CO¹³⁺ at a bond length of 0.25, 3pπ state: a lower bound for an excited state, by cutting at its nodes

An electron moves around two fixed nuclei on the z axis: A, of charge 8, at z = −0.125, and B, of charge 6, at z = 0.125. Its distances are a from A and b from B. In atomic units, without the constant Coulomb energy between A and B,
  H = −∇²/2 + V, with V = −8/a − 6/b.
Use the prolate spheroidal coordinates λ = 4(a + b) and μ = 4(a − b), and let p = λ² − μ², so that λ ≥ 1, −1 ≤ μ ≤ 1 and V = 16μ/p − 112λ/p. The eigenfunctions with angular momentum 1 about the axis can be taken to be (x + iy) times a function of λ times a function of μ. E is the energy of the one with one node in λ and no nodes in μ, named here by its united-atom limit. Numerically, E ≈ −10.0323 (computed). The task is to prove E ≥ −10.04 without a basis set.

With the factor x + iy taken out, 0.03125p(H + 10.04) acts as the sum of
  L = −(λ² − 1)∂²/∂λ² − 4λ∂/∂λ + 0.31375λ² − 3.5λ and
  M = −(1 − μ²)∂²/∂μ² + 4μ∂/∂μ + 0.5μ − 0.31375μ².
Let F be L's eigenvalue with one node, and G be M's with no nodes. If −10.04 is replaced by a higher energy, F + G falls, because p > 0, and it vanishes at E. So the claim is that F + G ≥ 0. Numerically F ≈ 0.08153 and G ≈ −0.07609, so the two lower bounds can afford to lose 0.00544 between them.

To bound an eigenvalue with n nodes, cut the range at any n points. Vanishing there is n conditions, so by the min–max principle the eigenvalue is at least the lowest of the pieces' own lowest eigenvalues, for functions that vanish at the cuts. Nothing is lost if the cuts are at the true nodes. By Barta's inequality, a piece's lowest eigenvalue is at least the infimum of w = Lφ/φ, or Mφ/φ, for any smooth φ that is positive inside it. Take φ to be exp(−S) times a factor that vanishes at the cuts, with separate coefficients in S on each piece. Each round works on one variable, and first tries moving its cuts, if any are free to move. If there are none, or that wins back too little of the loss, it adds a term instead. The terms to try are drawn at random from a short list, with some constants sized from the computed mean of λ on its outermost piece. They are judged by the total over the pieces, since moving the cuts can share out a gain. Optimized values are only computed. The losses come from the printed numbers, as does the final percentage, which is rounded up.

A hydrogen-like 3p orbital with this energy has its radial node at r ≈ 0.446. At that distance from the axis in the midplane, λ = √(1 + 64r²), so first cut at λ = 3.7. With only λ in S, some piece has no bound (computed), so include ln(λ) too.
On 1 ≤ λ ≤ 3.7, with φ = (3.7 − λ) exp(−αλ − β ln(λ)),
  w = −β(λ² − 1)/λ² + 4β + (4α − 3.5)λ + 0.31375λ² − 2β(λ² − 1)/(λ(3.7 − λ)) − 2α(λ² − 1)/(3.7 − λ) + 4λ/(3.7 − λ) − (β/λ + α)²(λ² − 1).
The best choice is α ≈ 0.580 and β ≈ −0.017, for which inf w ≈ 0.55.
On λ ≥ 3.7, with φ = (λ − 3.7) exp(−αλ − β ln(λ)),
  w = −β(λ² − 1)/λ² + 4β + (4α − 3.5)λ + 0.31375λ² + 2β(λ² − 1)/(λ(λ − 3.7)) + 2α(λ² − 1)/(λ − 3.7) − 4λ/(λ − 3.7) − (β/λ + α)²(λ² − 1).
The best choice is α ≈ 0.528 and β ≈ 0.205, for which inf w ≈ −0.93.

μ needs no cut.
On −1 ≤ μ ≤ 1, with φ = exp(−αμ),
  w = −α²(1 − μ²) + (0.5 − 4α)μ − 0.31375μ².
The best choice is α ≈ 0.125, for which inf w ≈ −0.314.

Round 1. The bounds lose 1.0 on F and 0.24 on G, so work on F. The lowest piece is λ ≥ 3.7. A piece's level rises as it shrinks, so adjust the cut numerically, towards equal bounds. Rounded, the new cut is at λ = 4.001, and inf w on the pieces is 0.0711 and 0.0719.

Round 2. The bounds lose 0.010 on F and 0.24 on G, so work on G. The best S is about 0.125μ, for which w is −0.26, −0.09, −0.02, −0.06 and −0.21 at μ = −0.9, −0.5, 0, 0.4 and 0.8. Try another term in S:
  term | inf w
  μ² | −0.07840
  μ³ | −0.31375
  ln(1 + μ²) | −0.11521
Keep μ², so that S = αμ + βμ².

Round 3. The bounds lose 0.010 on F and 0.0023 on G, so work on F. An attempt to move the cut gains little. The piece whose bound is furthest below its own computed level is 1 ≤ λ ≤ 4.001, where the best S is about 0.5441λ − 0.063 ln(λ), for which w is 0.084, 0.080, 0.072, 0.122 and 0.643 at λ = 1.2, 1.8, 2.5, 3.2 and 3.8. Try another term in S:
  term | inf w on each piece
  ln(1 + λ) | 0.08197, 0.07901
  λ² | 0.07827, 0.07194
  ln(10 + λ) | 0.07922, 0.07558
On the unbounded piece, λ² or λ³ would send w to −∞, so neither is ever used there, and the last entry in such a row is just the old bound.
Keep ln(1 + λ), which has the highest total, so that S = αλ + β ln(λ) + γ ln(1 + λ).

Round 4. The bounds lose 0.0025 on F and 0.0023 on G, so work on F. The lowest piece is λ ≥ 4.001. A piece's level rises as it shrinks, so adjust the cut numerically, towards equal bounds. Rounded, the new cut is at λ = 4.00164, and inf w on the pieces is 0.08101 and 0.08101.

The bounds are now about 0.08101 and −0.07840, whose sum is safely positive. So it is enough to prove F ≥ 0.08 and G ≥ −0.08. On each piece, try subsets of the terms, and keep the fewest that leave room for rounding. Round their coefficients one at a time, optimizing the rest again. With these rounded coefficients, each piece's inequality is one for a polynomial on an interval, and is proved by Bernstein subdivision:
  1 ≤ λ ≤ 4.00164: φ = (4.00164 − λ) exp(−S) with S = 0.5615λ − 0.018 ln(λ) − 0.12 ln(1 + λ) gives w ≥ 0.08
  λ ≥ 4.00164: φ = (λ − 4.00164) exp(−S) with S = 0.5601λ − 0.039 ln(λ) − 0.086 ln(1 + λ) gives w ≥ 0.08
  −1 ≤ μ ≤ 1: φ = exp(−S) with S = 0.128μ − 0.031μ² gives w ≥ −0.08
Hence F + G ≥ 0, and E ≥ −10.04, which is within 0.077% of the computed E.